27 free fermions in a floor plan of seven rectangles

· A · ·
· B · ·
C D E F
G · · ·

The lettered columns are 3, 1, 1 and 2 wide, and the rows, from the top, 1, 1, 1 and 1 high. Spinless fermions fill the lowest 27 levels λₙ of the continuum −∇² in their union, which has hard walls. Bound each level and the total energy. Which level is sin πx sin πy?

Bounds are rounded outwards (lower ones down, upper ones up). Gaps and percentages come from the printed bounds.

With area 12, the Li–Yau bound on the sum is 2π×27²/12 ≥ 381.7. Cutting the region into rectangles, and freeing each side that isn't entirely wall, lowers every level. A rectangle's levels are π² times the sum of (half-waves/length)² along x and y:

piece | size | hard on | levels/π²
AB | 1×2 | left, right, top | 1 + (1/4)² = 17/16; 1 + (3/4)² = 25/16; 1 + (5/4)² = 41/16; too high: 1 + (7/4)² = 65/16
CG | 3×2 | left, bottom, top | (1/6)² + (1/2)² = 5/18; (1/2)² + (1/2)² = 1/2; (5/6)² + (1/2)² = 17/18; (1/6)² + 1 = 37/36; (1/2)² + 1 = 5/4; (7/6)² + (1/2)² = 29/18; (5/6)² + 1 = 61/36; (1/6)² + (3/2)² = 41/18; (7/6)² + 1 = 85/36; (1/2)² + (3/2)² = 5/2; (3/2)² + (1/2)² = 5/2; (5/6)² + (3/2)² = 53/18; (3/2)² + 1 = 13/4; (7/6)² + (3/2)² = 65/18; (11/6)² + (1/2)² = 65/18; too high: (1/6)² + 2² = 145/36
D | 1×1 | bottom | 0 + (1/2)² = 1/4; 1 + (1/2)² = 5/4; 0 + (3/2)² = 9/4; 1 + (3/2)² = 13/4; too high: 2² + (1/2)² = 17/4
EF | 3×1 | right, bottom, top | (1/6)² + 1 = 37/36; (1/2)² + 1 = 5/4; (5/6)² + 1 = 61/36; (7/6)² + 1 = 85/36; (3/2)² + 1 = 13/4; too high: (1/6)² + 2² = 145/36

Hard partitions raise every level:

piece | size | levels/π²
ABD | 1×3 | 1 + (1/3)² = 10/9; 1 + (2/3)² = 13/9; 1 + 1 = 2; 1 + (4/3)² = 25/9; 1 + (5/3)² = 34/9; 2² + (1/3)² = 37/9; too high: 2² + (2/3)² = 40/9
CG | 3×2 | (1/3)² + (1/2)² = 13/36; (2/3)² + (1/2)² = 25/36; (1/3)² + 1 = 10/9; 1 + (1/2)² = 5/4; (2/3)² + 1 = 13/9; 1 + 1 = 2; (4/3)² + (1/2)² = 73/36; (1/3)² + (3/2)² = 85/36; (2/3)² + (3/2)² = 97/36; (4/3)² + 1 = 25/9; (5/3)² + (1/2)² = 109/36; 1 + (3/2)² = 13/4; (5/3)² + 1 = 34/9; (4/3)² + (3/2)² = 145/36; (1/3)² + 2² = 37/9; too high: 2² + (1/2)² = 17/4
EF | 3×1 | (1/3)² + 1 = 10/9; (2/3)² + 1 = 13/9; 1 + 1 = 2; (4/3)² + 1 = 25/9; (5/3)² + 1 = 34/9; (1/3)² + 2² = 37/9; too high: (2/3)² + 2² = 40/9

Crouzeix–Raviart levels μₙ on triangles of diameter at most h give 1/λₙ ≤ 1/μₙ + (0.1893h)² (Liu). This proves λ₃₄ ≥ 45.3, which lets the Lehmann–Goerisch method turn 33 piecewise polynomial Ritz functions into lower bounds. Level by level, there are four lower bounds and two upper ones:

n | ≥ cut | ≥ enclosing 7×4 box | ≥ Liu | ≥ Lehmann | ≤ Ritz | ≤ partitioned
1 | 2.46 | 0.81 | 3.48 | 3.4921 | 3.4922 | 3.57
2 | 2.74 | 1.42 | 6.36 | 6.4107 | 6.4108 | 6.86
3 | 4.93 | 2.42 | 8.03 | 8.1258 | 8.1259 | 10.97
4 | 9.32 | 2.66 | 10.60 | 10.6723 | 10.6724 | 10.97
5 | 10.14 | 3.27 | 10.88 | 10.9509 | 10.9510 | 10.97
6 | 10.14 | 3.83 | 11.51 | 11.6005 | 11.6006 | 12.34
7 | 10.48 | 4.28 | 12.22 | 12.2993 | 12.2994 | 14.26
8 | 12.33 | 5.65 | 13.43 | 13.5302 | 13.5303 | 14.26
9 | 12.33 | 5.69 | 14.13 | 14.2300 | 14.2301 | 14.26
10 | 12.33 | 5.75 | 16.71 | 16.8771 | 16.8773 | 19.74
11 | 15.42 | 6.35 | 17.22 | 17.3702 | 17.3703 | 19.74
12 | 15.90 | 7.36 | 19.57 | 19.7392 | 19.7393 | 19.74
13 | 16.72 | 7.50 | 19.62 | 19.8279 | 19.8281 | 20.02
14 | 16.72 | 7.86 | 22.28 | 22.5499 | 22.5501 | 23.31
15 | 22.20 | 8.77 | 23.01 | 23.3145 | 23.3146 | 26.60
16 | 22.48 | 9.71 | 24.68 | 24.9829 | 24.9832 | 27.42
17 | 23.30 | 10.07 | 26.04 | 26.4142 | 26.4144 | 27.42
18 | 23.30 | 10.48 | 26.82 | 27.1624 | 27.1628 | 27.42
19 | 24.67 | 10.58 | 28.11 | 28.5122 | 28.5132 | 29.89
20 | 24.67 | 10.67 | 29.62 | 30.1308 | 30.1325 | 32.08
21 | 25.29 | 11.68 | 31.25 | 31.7510 | 31.7517 | 37.29
22 | 29.06 | 12.33 | 33.99 | 34.5502 | 34.5534 | 37.29
23 | 32.07 | 12.80 | 34.73 | 35.3834 | 35.3853 | 37.29
24 | 32.07 | 13.09 | 36.62 | 37.3868 | 37.3943 | 39.76
25 | 32.07 | 13.50 | 38.15 | 38.9305 | 38.9415 | 40.58
26 | 35.64 | 14.90 | 38.84 | 39.6577 | 39.6728 | 40.58
27 | 35.64 | 15.35 | 39.64 | 40.4974 | 40.5008 | 40.58

Below, bracketing sums the cut and partitioned columns, and the finer Liu row and the last row sum theirs. The other rows are separate runs. Rows with a polynomial degree use Lehmann–Goerisch and Ritz, on meshes that are plain or graded towards the re-entrant corners. Liu's totals are compared with the last upper bound.

method | size | total ≥ | total ≤ | gap/upper | time
bracketing | 4 and 3 pieces | 514 | 646 | 20% | –
Liu, h = 0.40 | 584 edges | 494.9 | – | 18% | 0.1 s
Liu, h = 0.099 | 9824 edges | 597.5 | – | 1.5% | 2.7 s
degree 2 | 169 functions | no bound, as Ritz value 33 is 51.71 | 649.0 | – | 20 ms
degree 3 | 409 functions | no bound, as Ritz value 33 is 45.95 | 610.4 | – | 40 ms
degree 3, graded | 769 functions | no bound, as Ritz value 33 is 45.74 | 609.4 | – | 80 ms
degree 5, graded | 3241 functions | 606.350 | 606.399 | 0.0081% | 0.6 s

The function sin πx sin πy vanishes on every grid line, so 2π² = 19.739… is an exact level. Only the enclosure of λ₁₂ contains it, so it is that level, and simple. It has 12 nodal domains, which is all that Courant's theorem allows.